Laser alignment of 3-aminopropiolonitrile at 3 GW/cm²

Treat 3-aminopropiolonitrile (SMILES N#CC#CN) as a rigid rotor with polarizabilities 14.71, 4.73 and 4.55 Å³ along its principal axes of inertia a, b and c (B3LYP/def2-SVPD), in a linearly polarized, nonresonant laser. With no angular momentum about the polarization, a state is a function of the polarization's direction n = (x, y, z) in that frame. In GHz, with L = −i n×∇ on the unit sphere, rounded rotational constants, a coupling of 0.3163 per Å³·GW/cm² and an isotropic shift dropped,

H = 321.7 L_x² + 2.104 L_y² + 2.092 L_z² − 9.64x² − 0.17y².

Ignoring nuclear spin, bound the ground level E, the distance δ to the lowest level that is odd under n → −n, and the alignment ⟨x²⟩. All claims are about this model, not about experiment.

Bounds, including derived ones, are rounded outwards (lower ones down, upper ones up). Percentages come from the printed numbers.

Write X = x², Y = y² and Z = z², so that X + Y + Z = 1. Since ‖(iL_x − w·yz)ψ‖² ≥ 0, L_x² ≥ w(Z − Y) − w²YZ for any real w, and cyclically for the other axes. The choices w = (−0.00023, 1.426, −1.428) give

321.7 L_x² ≥ −0.073991(Z − Y) − 1.701793×10⁻⁵ YZ,
2.104 L_y² ≥ 3.000304(X − Z) − 4.278433504ZX,
2.092 L_z² ≥ −2.987376(Y − X) − 4.265972928XY,

so H ≥ U ≈ −3.6523X − 3.0834Y − 3.0743Z − 2×10⁻⁵ YZ − 4.2784ZX − 4.266XY. A quadratic on a triangle is lowest at a corner, or at a stationary point of an edge or of the inside. The corners give −3.6523, −3.0834 and −3.0743, and the stationary points −4.4524 at (0.568, 0, 0.432) and −4.4533 at (0.567, 0.433, 0). Hence E ≥ −4.454, where the potential alone gives −9.64.

The table shows what each square is worth, with the other w's optimized again. If the w's add to zero, U is the local energy of the exponential of a quadratic form, as in Barta's method. Slack is the distance to the best upper bound below, −3.985743, relative to the zero-point energy 5.65.

choice | bound | slack
all three free | −4.454 | 8.3%
sum zero: (−0.0002, 1.43, −1.4298) | −4.455 | 8.3%
without 321.7 L_x² | −4.454 | 8.3%
without 2.104 L_y² | −5.51 | 27%
without 2.092 L_z² | −5.50 | 27%

Here the third free parameter gains almost nothing over Barta's form.

From above, a constant has energy −9.81/3, so E ≤ −3.270, too high by 13% of the zero-point energy. To converge, keep the spherical harmonics of one parity up to degree J (Ritz's upper bound), and among the rest replace the potential by −9.64. That lowers H and leaves only degree J + 2 coupled, while higher degrees lie above 2.092(J + 4)(J + 5) − 9.64.

J (even, odd) | E | odd level | δ | time
0, 1 | [−4.4, −3.2] | [−1.98, −1.62] | [1.2, 2.8] | 10 ms
2, 3 | [−3.9869, −3.9772] | [−1.9065, −1.9051] | [2.070, 2.082] | 10 ms
4, 5 | [−3.985759, −3.985743] | [−1.9063598, −1.9063586] | [2.07938, 2.07941] | 10 ms

This passes the three squares at J = 0. Without the laser δ would be 4.196, so it is now 0.50 of that. E is concave in the coefficient 9.64 of −x², with slope −⟨x²⟩. It is at least −3.93711 at 9.54 and −4.03459 at 9.74, and at most −3.98574 midway. So (−3.93711 + 3.98574)/0.1 ≤ ⟨x²⟩ ≤ (−3.98574 + 4.03459)/0.1, and the a axis of 3-aminopropiolonitrile has 0.4863 ≤ ⟨x²⟩ ≤ 0.4885. The last Ritz state has means (0.487, 0.256, 0.256) for (X, Y, Z), uncertified.

Gaps and ratios use the printed bounds unless stated. Intermediate decimals and uncertified values are each rounded from full precision.